Two qubits with antisymmetric exchange, and two modes with transverse and anisotropic coupling

With Pauli matrices X, Y, Z and untruncated oscillators a and b, in units of a's quantum,
H = 0.25(Z₁ + Z₂) + X₁Z₂ − Z₁X₂ + a†a + b†b + 0.3(X₁ + X₂)(a + a†) + [(0.3X₁ − 0.15iY₁ + 0.15X₂ − 0.075iY₂)b† + h.c.].
Bound the ground energy E from below, by sums of squares and by constraints on the ground state's moments.

Bounds are rounded outwards (lower ones down, upper ones up). Gaps and percentages come from the printed numbers.

H is real. A Ritz state with up to 8 quanta gives E ≤ −2.16424126, which is S ≈ 0.103 below the uncoupled level at −2.0616. Dropping the squares A†A with A = 0.3(X₁ + X₂) + a and A†A with A = 0.3X₁ − 0.15iY₁ + 0.15X₂ − 0.075iY₂ + b leaves −0.320625 + 0.16Z₁ + 0.2275Z₂ − 0.27X₁X₂ + X₁Z₂ − Z₁X₂ − 0.0225Y₁Y₂, so E ≥ −2.3550, a gap of 1.9 S.

Any other squares A†A may be dropped too, if what remains acts on the qubits alone. Letting A combine a, a†, b, b† and qubit operators of the same symmetry gives −2.1677, closing 98% of that gap. Further terms in A, the best pair first, with the runners-up in brackets:
Z₁X₂a and Z₁X₂a†: −2.1658, 99% closed (in their place, the pair with Y₁Y₂a would reach about −2.1662 and that with X₂a −2.1663).
Z₁b and Z₁b†: −2.16490, 99.7% closed (in their place, the pair with iZ₁Y₂a would reach about −2.16494 and that with X₂b −2.16495).

Pruned and rounded, such a certificate is H = R + Σ Qᵢⱼvᵢ†vⱼ, with Q positive semidefinite and given by its lower triangle:
v = (X₁, iY₁, X₂, iY₂, iX₁Y₂, iY₁X₂, a, a†, b, b†),
Q = [0.273; −0.078, 0.036; 0.246, −0.067, 0.341; −0.064, 0.024, −0.067, 0.02; −0.213, 0.059, −0.308, 0.06, 0.286; 0.205, −0.048, 0.223, −0.048, −0.207, 0.196; 0.221, −0.019, 0.193, −0.021, −0.103, 0.087, 0.956; 0.079, −0.019, 0.107, −0.021, −0.103, 0.087, 0, 0.044; 0.244, −0.162, 0.085, −0.088, −0.063, 0.061, −0.029, 0.002, 0.978; 0.056, −0.012, 0.065, −0.013, −0.063, 0.061, −0.002, 0.029, 0, 0.022].
Expanding reproduces H's terms with oscillators, for example:
X₁a: 0.221 + 0.079 = 0.3
X₂a: 0.193 + 0.107 = 0.3
X₁b: 0.244 + 0.056 = 0.3
iY₁b: 0.162 − 0.012 = 0.15
X₂b: 0.085 + 0.065 = 0.15
iY₂b: 0.088 − 0.013 = 0.075
a†a: 0.956 + 0.044 = 1
b†b: 0.978 + 0.022 = 1
iY₁a: 0.019 − 0.019 = 0
iY₂a: 0.021 − 0.021 = 0
What remains is R = −1.218 − 0.12X₁ + 0.094Z₁ + 0.096X₂ + 0.116Z₂ − 0.492X₁X₂ + 0.384X₁Z₂ − 0.048Y₁Y₂ − 0.59Z₁X₂ + 0.414Z₁Z₂, whose lowest eigenvalue gives E ≥ −2.198. This short version closes 82% of the first gap.

Allowing every A that is linear in the oscillators is the same as minimizing ⟨H⟩ over moments of degree 2 with all ⟨A†A⟩ ≥ 0, and gives −2.1642457. An eigenstate also has ⟨[H, O]⟩ = 0.
A ground state has ⟨O†[H, O]⟩ ≥ 0 as well, since O cannot lower its energy. The cases that limit the fourth moments are
O = a²: ⟨0.6(X₁a†²a + X₂a†²a) + 2a†²a²⟩ ≤ 0.
O = ab: ⟨0.3(X₁a†b†a + X₁a†b†b + X₂a†b†b) − 0.15iY₁a†b†a + 0.15X₂a†b†a − 0.075iY₂a†b†a + 2a†b†ab⟩ ≤ 0.
O = b²: ⟨0.6X₁b†²b − 0.3iY₁b†²b + 0.3X₂b†²b − 0.15iY₂b†²b + 2b†²b²⟩ ≤ 0.

In the table O runs over the products whose commutator fits the degree, and ⟨Oᵢ†[H, Oⱼ]⟩ is a positive matrix.
constraints | moments | lower bound | gap/S | time
degree 2: squares | 125 | −2.1642457 | 4.3e-5 | 30 ms
and [H, O] | 125 | −2.1642435 | 2.2e-5 | 40 ms
and O†[H, O] | 125 | −2.1642435 | 2.2e-5 | 80 ms
degree 4: squares alone | 571 | −2.1642456 | 4.2e-5 | 0.5 s
and O†[H, O] for O = a², ab, b² | 571 | −2.16424149 | 2.2e-6 | 0.7 s
and [H, O] | 571 | −2.16424136 | 9.7e-7 | 1 s
and O†[H, O] | 571 | −2.16424127* | 9.7e-8 | 3 s
*Proved, but the solver was too inaccurate to tell whether these constraints give more.
Squares of degree 4 alone gain nothing beyond numerical accuracy, as their quartic terms cannot cancel. The solver's residuals are bounded with the ground state's ‖aᵏψ‖ ≤ 0.6ᵏ and ‖bᵏψ‖ ≤ 0.675ᵏ, which follow from taking those powers for O. Maximizing ⟨H⟩ under the last row's constraints gives E ≤ −2.1642412 with no trial state.

With ⟨H⟩ held below the Ritz bound, the sixth row encloses these moments of the equal mixture of ground states:
moment | first row's optimum (uncertified) | proved
⟨Z₁⟩ | −0.199 | [−0.1992, −0.1991]
⟨Z₂⟩ | −0.244 | [−0.2440, −0.2439]
⟨X₁Z₂⟩ | −0.948 | [−0.9478, −0.9477]
⟨Z₁X₂⟩ | 0.922 | [0.9219, 0.9220]
⟨X₁a⟩ | −0.131 | [−0.1309, −0.1308]
⟨X₂a⟩ | −0.124 | [−0.1237, −0.1236]
⟨X₁b⟩ | −0.116 | [−0.1164, −0.1163]
⟨iY₁b⟩ | −3e-4 | [−0.0003, −0.0002]
⟨X₂b⟩ | −0.060 | [−0.0602, −0.0601]